Weighted clusters for the transverse-field Ising antiferromagnet on the triangle-decorated martini lattice, J = (1, 1, 1, 1, 1), h = 0.5

Spins 1/2 with Pauli matrices X, Y, Z sit on the infinite martini lattice with an extra site joined to both ends of every bond. Its 2D cell has ten sites (A1 to A3, B, C1 to C3, D1 to D3), and B(0,−1) is B shifted by (0,−1) cells. Each cell's 18 bonds form five symmetry classes:
class 1, J₁ = 1: A1–A2, A1–A3, A2–A3 (original bonds, making triangles)
class 2, J₂ = 1: A1–C1, A1–C3, A2–C1, A2–C2, A3–C2, A3–C3 (making hexagons)
class 3, J₃ = 1: A1–B(0,−1), A2–B, A3–B(−1,0) (original bonds, making three-arm stars)
class 4, J₄ = 1: A1–D3(0,−1), A2–D1, A3–D2 (making dimers)
class 5, J₅ = 1: B–D1, B–D2(1,0), B–D3 (making three-arm stars)
H = Σ J ZᵢZⱼ − h Σ Xᵢ counts each bond once, with h = 0.5. Bound the ground-state energy per site, e.

Bounds are rounded outwards (lower ones down, upper ones up). Unless stated otherwise, gaps and percentages come from the printed numbers.

Let z₁, z₂, z₃, z₄, z₅ be the means of ⟨ZZ⟩ over each class and x(A), x(B), x(C), x(D) those of ⟨X⟩ over each letter's sites. Then e = 0.3 z₁ + 0.6 z₂ + 0.3 z₃ + 0.3 z₄ + 0.3 z₅ − 0.15 x(A) − 0.05 x(B) − 0.15 x(C) − 0.15 x(D). A site's X term anticommutes with its half of its bonds, of norm 3 at an A site, 3 at a B site, 1 at a C site and 1 at a D site. Their squares add, so e ≥ −(3/10)√(0.5² + 3²) − (1/10)√(0.5² + 3²) − (3/10)√(0.5² + 1²) − (3/10)√(0.5² + 1²) ≥ −1.8874.

Any state bounds e from above. These repeat a unit along the given cell vectors, perhaps with commuting or disjoint gates on top, so that interval arithmetic can evaluate them on the infinite lattice.
optimized unit | repeated by | e ≤
20 unentangled spins | (1,0) (1,−2) | −0.8771
20 spins with 36 commuting gates exp(−iθSᶻSᶻ), one a bond, in local axes | (1,0) (1,−2) | −0.8898
one 11-site and one 9-site cluster | (1,0) (1,−2) | −0.8975
one 11-site and one 9-site cluster joined by three 4-site gates | (1,0) (1,−2) | −0.9055

For Anderson's cluster bound, spread one cell's total couplings, 3 for z₁, 6 for z₂, 3 for z₃, 3 for z₄, 3 for z₅, −1.5 for x(A), −0.5 for x(B), −1.5 for x(C) and −1.5 for x(D), over the matching terms in a cluster, to make an operator W. Averaged over its symmetry copies, ⟨W⟩ = 10e in the ground state, so e ≥ λ/10 for its lowest eigenvalue λ. The weights can be tuned, and other terms added with weights that cancel over equivalent places, since neither changes that average. These are five of 33 clusters tried with tuned weights, each the best trade-off of bound and simplicity in its size range, except IV, picked as a weaker contrast:
I, A1 with its six neighbours: A1, B(0,−1), D3(0,−1), A2, A3, C1, C3
II, A1 with its six neighbours and two further sites: A1, B(0,−1), D3(0,−1), A2, A3, C1, C3, A2(0,−1), A3(1,−1)
III, A1 with its six neighbours and four further sites: A1, B(0,−1), D3(0,−1), A2, A3, C1, C3, A2(0,−1), A3(1,−1), D1(0,−1), D2(1,−1)
IV, C1 with its two neighbours and eight further sites: C1, A1, A2, A3, D2, C2, C3, B, B(0,−1), D2(1,0), D2(1,−1)
V, A1 with its six neighbours and six further sites: A1, B(0,−1), D3(0,−1), A2, A3, C1, C3, A2(0,−1), A3(1,−1), D1(0,−1), D2(1,−1), B, B(−1,0)

The table has certified lower bounds on e, with the number of free weights in brackets. The gap is from a row's best bound to the best trial state's energy, relative to that energy's magnitude, 0.9055.
cluster | sites | bonds by class | equal weights | tuned weights | added pair terms | added three-site terms | gap | seconds
I | 7 | 3+4+1+1+1 | −0.9943 | −0.9284 (3) | −0.9266 (7) | −0.9265 (18) | 2.3% | 0.3
II | 9 | 3+4+3+1+1 | −1.2293 | −0.9259 (5) | −0.9206 (14) | −0.9201 (34) | 1.6% | 1
III | 11 | 3+4+3+3+3 | −0.9910 | −0.9190 (8) | −0.9147 (30) | not run | 1.0% | 3
IV | 11 | 3+6+2+1+2 | −1.3486 | −1.3475 (6) | −1.3472 (24) | not run | 49% | 2
V | 13 | 3+4+5+3+3 | −1.0900 | −0.9186 (10) | −0.9131 (46) | not run | 0.84% | 33
On V, tuned weights close 93% of the gap from −1.0900 and added pair terms 3.0%. The 9 sites of II beat the 11 of IV by 0.4271.

Number the sites of III from 1 to 11. Each row's terms share its weight evenly.
for | terms | equal weight | mean in a ground state of that W | tuned weight
z₁ | 1–4, 1–5 | 2 | 0.011 | 2.85
z₁ | 4–5 | 1 | −0.897 | 0.15
z₂ | 1–6, 1–7 | 3 | −0.466 | 3.26
z₂ | 4–6, 5–7 | 3 | −0.500 | 2.74
z₃ | 1–2 | 1 | −0.566 | 2.03
z₃ | 2–8, 2–9 | 2 | −0.485 | 0.97
z₄ | 1–3 | 1 | −0.221 | 1.99
z₄ | 8–10, 9–11 | 2 | −0.209 | 1.01
z₅ | 2–3 | 1 | −0.164 | 1.86
z₅ | 2–10, 2–11 | 2 | −0.245 | 1.14
x(A) | 1 | −0.3 | 0.482 | −1.43
x(A) | 4, 5 | −0.6 | 0.373 | −0.01
x(A) | 8, 9 | −0.6 | 0.742 | −0.06
x(B) | 2 | −0.5 | 0.477 | −0.5
x(C) | 6, 7 | −1.5 | 0.638 | −1.5
x(D) | 3 | −0.5 | 0.879 | −0.87
x(D) | 10, 11 | −1 | 0.860 | −0.63
Equal weights let z₁ be −0.897 on 4–5 but 0.011 on the equivalent 1–4. Tuning gives these two terms the weights 0.15 and 1.4, and both means become −0.288 in a mixture of the tuned W's lowest states. With these rounded weights, interval Cholesky factorization proves W ≥ −9.1903, so e ≥ −0.9191. The table's −0.9190 comes from a separate certificate, with the weights tuned to seven decimals.

That optimum still tells apart operators that the lattice makes equivalent. Added terms equalize the sets (a), (b) and (c) in turn, each the best of up to four tried, using three of the 22 further free weights.
set | added terms | mean just before its turn | weight
(a) | Y₁Y₆, Y₁Y₇ | 0.231 | −0.28
(a) | Y₄Y₆, Y₅Y₇ | 0.366 | 0.28
(b) | Z₁Z₈, Z₁Z₉ | 0.407 | −0.04
(b) | Z₈Z₉ | 0.639 | 0.04
(c) | Y₁Y₃ | 0.260 | −0.21
(c) | Y₈Y₁₀, Y₉Y₁₁ | 0.348 | 0.21
The 17 earlier weights are now 2.86, 0.14, 3.12, 2.88, 1.43, 1.57, 1.15, 1.85, 1.08, 1.92, −1.09, −0.25, −0.16, −0.5, −1.5, −0.35, −1.15. With this rounding, W ≥ −9.1547, so e ≥ −0.9155, a gain of 0.0036. With unrounded weights, the three steps bring 57%, 20% and 23% of the gain. The table's −0.9147 comes from a separate certificate, with all 30 free weights tuned to seven decimals.

The best lower bound is the table's entry for V with added pair terms, whose certificate isn't printed. So −0.9131 ≤ e ≤ −0.9055, which is 0.0284 to 0.0360 below the unentangled state's −0.8771. Diagonalizing 10 sites with periods (1,0) (0,1) gives an uncertified −0.8987, which the upper bound rules out for the infinite lattice.
uncertified mean | optimum of cluster V | best trial state | difference × coefficient in e
z₁ | −0.2888 | −0.2744 | 0.0043
z₂ | −0.3232 | −0.3306 | −0.0044
z₃ | −0.5526 | −0.5709 | −0.0055
z₄ | −0.1795 | −0.1576 | 0.0066
z₅ | −0.2080 | −0.2153 | −0.0022
x(A) | 0.5295 | 0.4977 | 0.0048
x(B) | 0.4680 | 0.3971 | 0.0035
x(C) | 0.7697 | 0.7651 | 0.0007
x(D) | 0.8811 | 0.8832 | −0.0003
The last column adds up to 0.0075, which differs from cluster V's gap of 0.0076 owing to rounding.

Retuning cluster III, without added terms, at other values of h gives these bounds, beside some of its uncertified means:
h | e ≥ | x(A) | x(B) | x(C) | x(D)
0.1 | −0.6574 | 0.36 | 0.24 | 0.66 | 0.86
0.3 | −0.7821 | 0.48 | 0.35 | 0.71 | 0.87
0.7 | −1.0665 | 0.64 | 0.56 | 0.81 | 0.90
0.9 | −1.2229 | 0.70 | 0.63 | 0.85 | 0.91
1.3 | −1.5570 | 0.79 | 0.75 | 0.90 | 0.94
Used as a trial state at another h, the original ground state has energy e + (−0.3 x(A) − 0.1 x(B) − 0.3 x(C) − 0.3 x(D))(h − 0.5), which can't be below that row's bound. Since e ≤ −0.9055, h = 0.9 gives 0.3 x(A) + 0.1 x(B) + 0.3 x(C) + 0.3 x(D) ≤ (−1.2229 + 0.9055)/(−0.4) ≤ 0.794 and h = 0.1 gives 0.3 x(A) + 0.1 x(B) + 0.3 x(C) + 0.3 x(D) ≥ (−0.6574 + 0.9055)/0.4 ≥ 0.620.